Weighted clusters for a Kitaev–Heisenberg-type model on a three-coordinated cubic net, K = (1, 1, 1), J = −0.2

Spins 1/2 with Pauli matrices σ = (X, Y, Z) sit on an infinite three-coordinated cubic net. Its 3D cell has 24 sites (A1 to A24), and A12(0,−1,0) is A12 shifted by (0,−1,0) cells. Each cell's 36 bonds form three symmetry classes:
class 1, K₁ = 1: x-bonds A1–A5, A2–A12(0,−1,0), A11–A17, A13–A14, A16–A18, A20–A21(0,1,0); y-bonds A3–A4, A6–A10(0,0,1), A7–A8, A9–A15, A19–A23, A22–A24 (making dimers)
class 2, K₂ = 1: z-bonds A1–A3, A2–A6, A4–A11, A5–A7, A8–A21, A9–A12, A10–A13, A14–A19(1,0,0), A15–A16, A17–A24(1,0,1), A18–A23, A20–A22 (making dimers)
class 3, K₃ = 1: x-bonds A3–A6, A4–A9, A7–A10, A8–A19, A15–A24(0,0,1), A22–A23; y-bonds A1–A2, A5–A13, A11–A12, A14–A21(1,0,0), A16–A17(−1,0,0), A18–A20 (making dimers)
H = Σ K σᵞᵢσᵞⱼ + J Σ σᵢ·σⱼ counts each bond once, with J = −0.2. Here γ is the bond's own axis. Bound the ground-state energy per site, e.

Bounds are rounded outwards (lower ones down, upper ones up). Unless stated otherwise, gaps and percentages come from the printed numbers.

Let k₁, k₂, k₃ be the means of ⟨σᵞσᵞ⟩ over each class and c₁, c₂, c₃ those of ⟨σ·σ⟩ over each class. Then e = 0.5 k₁ + 0.5 k₂ + 0.5 k₃ − 0.1 c₁ − 0.1 c₂ − 0.1 c₃. A symmetry that permutes the bonds' axes permutes X, Y and Z with them, by a rotation that includes time reversal if the permutation is odd. One bond is diagonal in Bell states, with levels −0.4, −1.2, 0.8, 0.8. Term by term, e ≥ −(3/2) × 1.2 = −1.8000.

Any state bounds e from above. These repeat a unit along the given cell vectors, perhaps with commuting or disjoint gates on top, so that interval arithmetic can evaluate them on the infinite lattice.
optimized unit | repeated by | e ≤
24 unentangled spins | (1,0,0) (0,1,0) (0,0,1) | −0.6 + 10⁻⁶
24 spins with 36 commuting gates exp(−iθSᶻSᶻ), one a bond, in local axes | (1,0,0) (0,1,0) (0,0,1) | −0.8367
one 16-site and one 8-site cluster | (1,0,0) (0,1,0) (0,0,1) | −0.7970
one 16-site and one 8-site cluster joined by six 4-site gates | (1,0,0) (0,1,0) (0,0,1) | −0.8629

For Anderson's cluster bound, spread one cell's total couplings, 12 for k₁, 12 for k₂, 12 for k₃, −2.4 for c₁, −2.4 for c₂ and −2.4 for c₃, over the matching terms in a cluster, to make an operator W. Averaged over its symmetry copies, ⟨W⟩ = 24e in the ground state, so e ≥ λ/24 for its lowest eigenvalue λ. The weights can be tuned, and other terms added with weights that cancel over equivalent places, since neither changes that average. These are four of 34 clusters tried with tuned weights, each the best trade-off of bound and simplicity in its size range, except III, picked as a weaker contrast:
I, a class-2 bond with its four neighbours: A1, A3, A2, A6, A4, A5
II, A1 with its three neighbours and four further sites: A1, A3, A2, A5, A6, A13, A4, A12(0,−1,0)
III, a square with its four neighbours: A1, A2, A6, A3, A4, A5, A10(0,0,1), A12(0,−1,0)
IV, A1 with its three neighbours and seven further sites: A1, A3, A2, A5, A6, A13, A7, A4, A12(0,−1,0), A10, A10(0,0,1)

The table has certified lower bounds on e, with the number of free weights in brackets. The gap is from a row's best bound to the best trial state's energy, relative to that energy's magnitude, 0.8629.
cluster | sites | bonds by class | equal weights | tuned weights | added pair terms | added four-site terms | gap | seconds
I | 6 | 2+2+2 | −1.0446 | −0.9529 (2) | −0.9527 (4) | −0.9521 (7) | 10% | 0.2
II | 8 | 3+2+3 | −0.9969 | −0.9318 (10) | −0.9166 (48) | not run | 6.2% | 0.9
III | 8 | 4+2+2 | −0.9362 | none free | none free | none free | 8.5% | 0.1
IV | 11 | 4+4+4 | −0.9881 | −0.9097 (18) | −0.8945 (103) | not run | 3.7% | 34
On IV, tuned weights close 63% of the gap from −0.9881 and added pair terms 12%.

Number the sites of II from 1 to 8. Each row's terms share its weight evenly.
for | terms | equal weight | mean in a ground state of that W | tuned weight
k₁ | 1–4 | 4 | −0.415 | 5.4
k₁ | 2–7 | 4 | −0.565 | 3.9
k₁ | 3–8 | 4 | −0.529 | 2.7
k₂ | 1–2 | 6 | −0.662 | 8.7
k₂ | 3–5 | 6 | −0.741 | 3.3
k₃ | 1–3 | 4 | −0.315 | 6.7
k₃ | 2–5 | 4 | −0.363 | 4.2
k₃ | 4–6 | 4 | −0.871 | 1.1
c₁ | 1–4 | −0.8 | 0.224 | −1.3
c₁ | 2–7 | −0.8 | 0.902 | −0.5
c₁ | 3–8 | −0.8 | 0.830 | −0.6
c₂ | 1–2 | −1.2 | 0.295 | −1.5
c₂ | 3–5 | −1.2 | 0.387 | −0.9
c₃ | 1–3 | −0.8 | 0.097 | −1.7
c₃ | 2–5 | −0.8 | 0.139 | −0.5
c₃ | 4–6 | −0.8 | 0.880 | −0.2
Equal weights let k₃ be −0.871 on 4–6 but −0.315 on the equivalent 1–3. Tuning gives these two terms the weights 1.1 and 6.7, and both means become −0.468 in a mixture of the tuned W's lowest states. With these rounded weights, interval Cholesky factorization proves W ≥ −22.3706, so e ≥ −0.9322. The table's −0.9318 comes from a separate certificate, with the weights tuned to seven decimals.

That optimum still tells apart operators that the lattice makes equivalent. Added terms equalize the sets (a), (b) and (c) in turn, each the best of up to four tried, using nine of the 38 further free weights.
set | added terms | mean just before its turn | weight
(a) | Z₁Z₆ | 0.282 | −1.41
(a) | Z₁Z₈ | 0.359 | 0.55
(a) | Z₃Z₄ | 0.329 | −0.28
(a) | Z₅Z₇ | 0.420 | 1.14
(b) | Y₁Y₆ | −0.198 | 1.63
(b) | Y₁Y₈ | −0.245 | 0.32
(b) | Y₃Y₄ | −0.285 | −1.12
(b) | X₅X₇ | −0.347 | −0.83
(c) | X₁X₆ | −0.119 | 1.09
(c) | X₁X₈ | −0.161 | 0.28
(c) | X₃X₄ | −0.213 | −1.04
(c) | Y₅Y₇ | −0.198 | −0.33
The 16 earlier weights are now 5.72, 3.74, 2.54, 8.91, 3.09, 7.23, 4.39, 0.38, −0.8, −1.09, −0.51, −1.5, −0.9, −1.79, −0.78, 0.17. With this rounding, W ≥ −22.1395, so e ≥ −0.9225, a gain of 0.0097. With unrounded weights, the three steps bring 43%, 31% and 26% of the gain. The table's −0.9166 comes from a separate certificate, with all 48 free weights tuned to seven decimals.

The best lower bound is the table's entry for IV with added pair terms, whose certificate isn't printed. So −0.8945 ≤ e ≤ −0.8629, which is 0.2629 to 0.2945 below the unentangled state's −0.6.
uncertified mean | optimum of cluster IV | best trial state | difference × coefficient in e
k₁ | −0.5252 | −0.4062 | 0.0595
k₂ | −0.5587 | −0.6454 | −0.0434
k₃ | −0.4860 | −0.4364 | 0.0248
c₁ | 0.6577 | 0.6975 | −0.0040
c₂ | −0.0747 | −0.2046 | 0.0130
c₃ | 0.5111 | 0.6960 | −0.0185
The last column adds up to 0.0314, which differs from cluster IV's gap of 0.0316 owing to rounding.

Retuning cluster IV, without added terms, at other values of J gives these bounds, beside some of its uncertified means:
J | e ≥ | c₁ | c₂ | c₃
−0.8 | −1.3418 | 0.73 | 0.26 | 0.69
−0.6 | −1.1801 | 0.75 | 0.15 | 0.63
−0.4 | −1.0348 | 0.77 | 0.06 | 0.54
0 | −0.8334 | −0.50 | −0.58 | −0.40
0.2 | −1.2703 | −1.36 | −1.55 | −1.66
0.6 | −2.1951 | −1.43 | −1.60 | −1.62
Used as a trial state at another J, the original ground state has energy e + (0.5 c₁ + 0.5 c₂ + 0.5 c₃)(J + 0.2), which can't be below that row's bound. Since e ≤ −0.8629, J = 0 gives 0.5 c₁ + 0.5 c₂ + 0.5 c₃ ≥ (−0.8334 + 0.8629)/0.2 ≥ 0.147 and J = −0.6 gives 0.5 c₁ + 0.5 c₂ + 0.5 c₃ ≤ (−1.1801 + 0.8629)/(−0.4) ≤ 0.793.